Contact forces on a line: energy bounds for AAAAABB with masses 1 : 1

Particles on a continuous line, at zero total momentum, have H = Σpᵢ²/2mᵢ − Σgᵢⱼ δ(xᵢ − xⱼ), with ħ = 1, masses m_A = 1 and m_B = 1, and couplings g_AA = 1, g_AB = 1 and g_BB = 0. Like particles are bosons. Bound the bottom E of the spectrum of AAAAABB, and test its stability.

Bounds given as decimals are rounded outwards (lower ones down, upper ones up), and decimal values of ε down. Percentages come from the printed numbers.

Pairs. If the kinetic energy is shared out as Σaᵢⱼpᵢⱼ², with pᵢⱼ conjugate to xᵢ − xⱼ, each attractive pair contributes at least −g²/4a. With μ the reduced mass, the naive a = 1/(12μ) drops the pairs' overall motion, and Hall and Post's a = (mᵢ + mⱼ)/(2μΣm) does not. Their optimized version also mixes spectators' momenta into each pᵢⱼ (particles are numbered alphabetically). Percentages are gaps to the best upper bound, relative to its size.
The attractive pairs AA and AB get a = (1/6, 1/6) and E ≥ 10 × (−3/2) + 10 × (−3/2) = −30 (134%), or a = (2/7, 2/7) and E ≥ 10 × (−7/8) + 10 × (−7/8) = −35/2 (37%). With p₁₂ = (p₁ − p₂)/2 and p₁₆ = (p₁ − p₆)/2 + (1/26)(p₂ + p₃ + p₄ + p₅) + (1/13)p₇, the shares can be a = (0.2981, 0.2986), rounded down, and E ≥ −16.76 (31%).

Orderings. Cut space into the orderings of the particles, and split each contact's g into shares y and y′ for the two orderings that meet there. In one ordering, give the particles numbers u that step up by y from left to right. Completing the squares |∂ᵢΨ + 2mᵢuᵢΨ|², with Σmu shifted to 0, absorbs those shares and leaves the energy ε = −2[Σmu² − (Σmu)²/Σm], so E ≥ min ε. One choice is y = g/2. Another is Barta's, 2mᵢuᵢ = −∂ᵢ ln ψ for ψ = exp(−Σκᵢⱼ|xᵢ − xⱼ|) with κ = μg, and then ε is ψ's local energy. Mirror images are counted together.
Here κ = 1/2 (AA), 1/2 (AB) and 0 (BB).
ordering | ε for y = g/2 | 2mu from ψ | its ε
AAAAABB | −80/7 | −3, −2, −1, 0, 1, 5/2, 5/2 | −55/4
AAAABAB | −14 | −3, −2, −1, 0, 3/2, 2, 5/2 | −53/4
AAAABBA | −68/7 | −3, −2, −1, 0, 3/2, 3/2, 3 | −55/4
AAABAAB | −14 | −3, −2, −1, 1/2, 1, 2, 5/2 | −51/4
AAABABA | −14 | −3, −2, −1, 1/2, 1, 3/2, 3 | −53/4
AAABBAA | −62/7 | −3, −2, −1, 1/2, 1/2, 2, 3 | −55/4
AABAAAB | −14 | −3, −2, −1/2, 0, 1, 2, 5/2 | −49/4
AABAABA | −14 | −3, −2, −1/2, 0, 1, 3/2, 3 | −51/4
AABABAA | −14 | −3, −2, −1/2, 0, 1/2, 2, 3 | −53/4
ABAAAAB | −14 | −3, −3/2, −1, 0, 1, 2, 5/2 | −47/4
ABAAABA | −14 | −3, −3/2, −1, 0, 1, 3/2, 3 | −49/4
BAAAAAB | −14 | −5/2, −2, −1, 0, 1, 2, 5/2 | −45/4
Halving is limited by AAAABAB, where u = (0, 1/2, 1, 3/2, 2, 5/2, 3) and E ≥ −2[91/4 − (21/2)²/7] = −14 (9.3%). Barta's choice is limited by AAAAABB, and gives E ≥ −55/4 (7.3%).

Best shares. Maximizing min ε, with y + y′ ≥ g at each contact, is a convex problem, whose solution is rounded here. The last column compares its multipliers with the orderings' probabilities in the best one-term trial state, each rounded so that they add up to 1.
ordering | y | ε | probability
AAAAABB | 0.5, 0.5, 0.5, 0.5, 0.655, 0 | −12.83 | 0.092 / 0.089
AAAABAB | 0.5, 0.5, 0.5, 0.627, 0.345, 0.282 | −12.82 | 0.096 / 0.095
AAAABBA | 0.5, 0.5, 0.5, 0.687, 0, 0.718 | −12.83 | 0.086 / 0.082
AAABAAB | 0.5, 0.5, 0.613, 0.373, 0.5, 0.316 | −12.83 | 0.100 / 0.100
AAABABA | 0.5, 0.5, 0.66, 0.313, 0.288, 0.684 | −12.83 | 0.089 / 0.087
AAABBAA | 0.5, 0.5, 0.702, 0, 0.712, 0.5 | −12.82 | 0.084 / 0.081
AABAAAB | 0.5, 0.605, 0.387, 0.5, 0.5, 0.342 | −12.83 | 0.103 / 0.106
AABAABA | 0.5, 0.643, 0.34, 0.5, 0.325, 0.658 | −12.83 | 0.093 / 0.091
AABABAA | 0.5, 0.675, 0.298, 0.298, 0.675, 0.5 | −12.83 | 0.044 / 0.043
ABAAAAB | 0.602, 0.395, 0.5, 0.5, 0.5, 0.367 | −12.83 | 0.107 / 0.112
ABAAABA | 0.633, 0.357, 0.5, 0.5, 0.357, 0.633 | −12.82 | 0.049 / 0.049
BAAAAAB | 0.398, 0.5, 0.5, 0.5, 0.5, 0.398 | −12.82 | 0.057 / 0.065
So E ≥ −12.83, and with six decimals in y, E ≥ −12.8213 (0.067%, 0.1 s).

Upper bounds. The state exp(−Σ c × gap between neighbours) is continuous if each rate c depends only on the two groups that the gap separates, and an ordering then has weight Π1/c, as does its mirror image.
Barta's ψ has c = 3 (A|AAAABB), 5/2 (B|AAAAAB), 5 (AA|AAABB), 9/2 (AB|AAAAB), 5 (BB|AAAAA), 6 (AAA|AABB), 11/2 (AAB|AAAB) and 6 (ABB|AAAA), and the weighted mean of its ε gives E ≤ −12.78. Rates (3, 2.6, 4.9, 4.6, 4.9, 5.9, 5.6, 5.9) give −12.8006, and a sum of six such terms gives −12.8127 (8.6 s).

Result. The same method bounds the fragments, whose energies are the break-up thresholds. For the whole cluster, −12.8213 ≤ E ≤ −12.8127. The thresholds obey E(AAAAAB) ≥ −8.7500, E(AAAABB) ≥ −7.7437, E(AAAAB) + E(AB) ≥ −5.2500 and E(AAAAA) + E(BB) ≥ −5.0000, and the rest are no lower than the last, so AAAAABB is stable by at least 4.0.